Order of two Bloch levels at X in a simple cubic lattice with space group Pm3̄n

A particle in the infinite continuum has H = −∇² + V, with

V = 0.3 C₁ − 0.3 C₂
C₁ = cos(x + y) + cos(x − y) + cyclic
C₂ = cos 2x cos y − cos 2x cos z + cyclic

Lengths are in units of a/2π and energies of (2πħ/a)²/2m, for a cube of side a. Reciprocal vectors G = (h, j, l) have integer entries, and |G|² = h² + j² + l².

At Bloch vector k = (1/2, 0, 0), sector A is even under (x, y, z) → (−x, y, z) and (x, −y, z), and odd under (x, y, −z). Sector B is even under (−x, y, z) and (x, y, −z), and odd under (x, −y, z). Bound their lowest levels, E_A and E_B, and Δ = E_B − E_A. “+ cyclic” adds the two images, under x → y → z → x, of all the terms before it in its sum.

Bounds are rounded outwards (lower ones down, upper ones up), and each term in a sum's upper bound is rounded up. Percentages and bounds on Δ come from the printed numbers.

Term by term V ≥ −(0.3×6 + 0.3×6) = −3.6, and subdividing the cell proves V ≥ v = −1.81.

Sector A has symmetrized waves of kinetic energy 1.25, 2.25, 3.25, …, of which 15 are needed.

function | kinetic energy t | mean square
f₁ = cos(x/2) sin z | 1.25 | 1/4
f₂ = cos(x/2) cos y sin z | 2.25 | 1/8
f₃ = cos(3x/2) sin z | 3.25 | 1/4
f₄ = cos(3x/2) cos y sin z | 4.25 | 1/8
f₅ = cos(x/2) sin 2z | 4.25 | 1/4
f₆ = cos(x/2) cos 2y sin z | 5.25 | 1/8
f₇ = cos(x/2) cos y sin 2z | 5.25 | 1/8
f₈ = cos(3x/2) sin 2z | 6.25 | 1/4
f₉ = cos(3x/2) cos 2y sin z | 7.25 | 1/8
f₁₀ = cos(5x/2) cos y sin z | 8.25 | 1/8
f₁₁ = cos(x/2) cos 2y sin 2z | 8.25 | 1/8
f₁₂ = cos(x/2) sin 3z | 9.25 | 1/4
f₁₃ = cos(5x/2) sin 2z | 10.25 | 1/4
f₁₄ = cos(x/2) cos y sin 3z | 10.25 | 1/8
f₁₅ = cos(3x/2) sin 3z | 11.25 | 1/4

C₁f₁ = f₂ + f₄ + (1/2) f₅ + f₇ + (1/2) f₈
C₂f₁ = −(1/4) f₁ + (1/2) f₂ − (1/4) f₃ + (1/2) f₄ − (1/2) f₆ − (1/4) f₈ − (1/2) f₉ + (1/2) f₁₀ + (1/2) f₁₁ + (1/4) f₁₂ − (1/4) f₁₃ − (1/2) f₁₄ + (1/4) f₁₅
Vf₁ = 0.075 f₁ + 0.15 f₂ + 0.075 f₃ + 0.15 f₄ + 0.15 f₅ + 0.15 f₆ + 0.3 f₇ + 0.225 f₈ + 0.15 f₉ − 0.15 f₁₀ − 0.15 f₁₁ − 0.075 f₁₂ + 0.075 f₁₃ + 0.15 f₁₄ − 0.075 f₁₅

So f₁ has energy θ = 1.25 + 0.075 = 1.325, and squared couplings (after normalization) w₂ = 0.15²/2 = 0.01125, w₃ = 0.075² = 0.005625, w₄ = 0.15²/2 = 0.01125, w₅ = 0.15² = 0.0225, w₆ = 0.15²/2 = 0.01125, w₇ = 0.3²/2 = 0.045, w₈ = 0.225² = 0.050625, w₉ = 0.15²/2 = 0.01125, w₁₀ = 0.15²/2 = 0.01125, w₁₁ = 0.15²/2 = 0.01125, w₁₂ = 0.075² = 0.005625, w₁₃ = 0.075² = 0.005625, w₁₄ = 0.15²/2 = 0.01125 and w₁₅ = 0.075² = 0.005625. W = V − v is nonnegative with mean 1.885 in f₁, so Cauchy–Schwarz gives W ≥ |Wf₁⟩⟨Wf₁|/⟨f₁, Wf₁⟩ (Aronszajn). This rank-one term lifts the lowest level of −∇² + v from −0.56 to at least E, for any E between that and the next level, 0.44, at which Σ w/(t + v − E) ≤ 1.885²/(E + 0.56) − 1.885. At E = 0.43 the left side is 0.01125/0.01 + 0.005625/1.01 + 0.03375/2.01 + 0.05625/3.01 + 0.050625/4.01 + 0.01125/5.01 + 0.0225/6.01 + 0.005625/7.01 + 0.016875/8.01 + 0.005625/9.01 ≤ 1.125 + 0.006 + 0.017 + 0.019 + 0.013 + 0.003 + 0.004 + 0.001 + 0.003 + 0.001 = 1.192 and the right is at least 1.704, so E_A ≥ 0.43. V averages 0.15 in f₂, so f₁ + u f₂ has energy (1.325 + 0.15 u + 1.2 u²)/(1 + 0.5 u²), and u = −0.14 gives E_A ≤ 1.32.

Sector B starts at t = 1.25, 2.25, 3.25, …, of which 15 are needed.

function | t | mean square
g₁ = cos(x/2) sin y | 1.25 | 1/4
g₂ = cos(x/2) sin y cos z | 2.25 | 1/8
g₃ = cos(3x/2) sin y | 3.25 | 1/4
g₄ = cos(3x/2) sin y cos z | 4.25 | 1/8
g₅ = cos(x/2) sin 2y | 4.25 | 1/4
g₆ = cos(x/2) sin 2y cos z | 5.25 | 1/8
g₇ = cos(x/2) sin y cos 2z | 5.25 | 1/8
g₈ = cos(3x/2) sin 2y | 6.25 | 1/4
g₉ = cos(3x/2) sin y cos 2z | 7.25 | 1/8
g₁₀ = cos(5x/2) sin y cos z | 8.25 | 1/8
g₁₁ = cos(x/2) sin 2y cos 2z | 8.25 | 1/8
g₁₂ = cos(x/2) sin 3y | 9.25 | 1/4
g₁₃ = cos(5x/2) sin 2y | 10.25 | 1/4
g₁₄ = cos(x/2) sin 3y cos z | 10.25 | 1/8
g₁₅ = cos(3x/2) sin 3y | 11.25 | 1/4

C₁g₁ = g₂ + g₄ + (1/2) g₅ + g₆ + (1/2) g₈
C₂g₁ = (1/4) g₁ − (1/2) g₂ + (1/4) g₃ − (1/2) g₄ + (1/2) g₇ + (1/4) g₈ + (1/2) g₉ − (1/2) g₁₀ − (1/2) g₁₁ − (1/4) g₁₂ + (1/4) g₁₃ + (1/2) g₁₄ − (1/4) g₁₅
Vg₁ = −0.075 g₁ + 0.45 g₂ − 0.075 g₃ + 0.45 g₄ + 0.15 g₅ + 0.3 g₆ − 0.15 g₇ + 0.075 g₈ − 0.15 g₉ + 0.15 g₁₀ + 0.15 g₁₁ + 0.075 g₁₂ − 0.075 g₁₃ − 0.15 g₁₄ + 0.075 g₁₅

Here θ = 1.25 − 0.075 = 1.175, and w₂ = 0.45²/2 = 0.10125, w₃ = 0.075² = 0.005625, w₄ = 0.45²/2 = 0.10125, w₅ = 0.15² = 0.0225, w₆ = 0.3²/2 = 0.045, w₇ = 0.15²/2 = 0.01125, w₈ = 0.075² = 0.005625, w₉ = 0.15²/2 = 0.01125, w₁₀ = 0.15²/2 = 0.01125, w₁₁ = 0.15²/2 = 0.01125, w₁₂ = 0.075² = 0.005625, w₁₃ = 0.075² = 0.005625, w₁₄ = 0.15²/2 = 0.01125 and w₁₅ = 0.075² = 0.005625. Now W has mean 1.735, and E = 0.36 lies between −0.56 and 0.44. The sum is 0.10125/0.08 + 0.005625/1.08 + 0.12375/2.08 + 0.05625/3.08 + 0.005625/4.08 + 0.01125/5.08 + 0.0225/6.08 + 0.005625/7.08 + 0.016875/8.08 + 0.005625/9.08 ≤ 1.266 + 0.006 + 0.060 + 0.019 + 0.002 + 0.003 + 0.004 + 0.001 + 0.003 + 0.001 = 1.365, against 1.735²/0.92 − 1.735 ≥ 1.536, so E_B ≥ 0.36. V averages −0.15 in g₂, so g₁ + u g₂ has energy (1.175 + 0.45 u + 1.05 u²)/(1 + 0.5 u²), and u = −0.44 gives E_B ≤ 1.08.

So far −0.96 ≤ Δ ≤ 0.65, which leaves the order open. Now let P project on a sector's n functions of least kinetic energy, listed above or not. Ritz's upper bound ignores the rest. Schur's lower bound keeps the couplings to them, but lowers V to −1.81 among them. Aronszajn's lowers W = V + 1.81 ≥ 0 to WP(PWP)⁻¹PW, and also bounds the second level, which Temple's inequality needs.

sector | n | Ritz (upper) | Schur | Aronszajn | Temple | (upper − best lower)/splitting | time
A | 1 | 1.33 | 0.42 | 0.43 | no bound | 321% | 4 ms
A | 3 | 1.313 | 1.240 | 1.243 | 1.086 | 25% | 5 ms
A | 7 | 1.294 | 1.265 | 1.266 | 1.176 | 10% | 6 ms
A | 18 | 1.2738 | 1.2726 | 1.2726 | 1.2650 | 0.43% | 6 ms
A | 41 | 1.272827 | 1.272809 | 1.272809 | 1.272530 | 0.0064% | 11 ms
A | 93 | 1.27281061 | 1.27281059 | 1.27281059 | 1.27281033 | 7.1×10⁻⁶% | 27 ms
B | 1 | 1.18 | 0.30 | 0.36 | no bound | 292% | 5 ms
B | 3 | 1.07 | 0.93 | 0.94 | 0.74 | 46% | 5 ms
B | 7 | 1.008 | 0.988 | 0.988 | 0.900 | 7.1% | 5 ms
B | 18 | 0.9937 | 0.9917 | 0.9917 | 0.9775 | 0.71% | 6 ms
B | 41 | 0.992018 | 0.992002 | 0.992002 | 0.991749 | 0.0057% | 10 ms
B | 93 | 0.99200337 | 0.99200333 | 0.99200333 | 0.99200240 | 1.4×10⁻⁵% | 25 ms

Hence −0.28080728 ≤ Δ ≤ −0.28080722, and B is lower. Among all the levels at this k (uncertified), E_A is shared by bands 7 and 8 and E_B is shared by bands 5 and 6.

First-order perturbation theory gives Δ = −0.15. Second order gives 1.325 − 0.01125/1 − 0.005625/2 − 0.03375/3 − 0.05625/4 − 0.050625/5 − 0.01125/6 − 0.0225/7 − 0.005625/8 − 0.016875/9 − 0.005625/10 ≈ 1.2673 for A, which is provably too low, by about 2.0% of |Δ|. For B it gives 1.175 − 0.10125/1 − 0.005625/2 − 0.12375/3 − 0.05625/4 − 0.005625/5 − 0.01125/6 − 0.0225/7 − 0.005625/8 − 0.016875/9 − 0.005625/10 ≈ 1.0063, which is provably too high, by about 5.1% of |Δ|.

Against E_A ≈ 1.27281, at n = 7 the Ritz value, 1.29320, is 0.02039 too high and the Schur bound, 1.26562, is 0.00719 too low. The omitted part of the state has mean kinetic energy 7.3 and mean potential −0.4 (uncertified), where the bound assumes −1.81. Giving every omitted function the least of their kinetic energies, 6.25, makes the Schur bound 1.25536, which multiplies its error by 2.4. Using the floor −3.6 instead makes the Schur bound 1.24098, which multiplies its error by 4.4.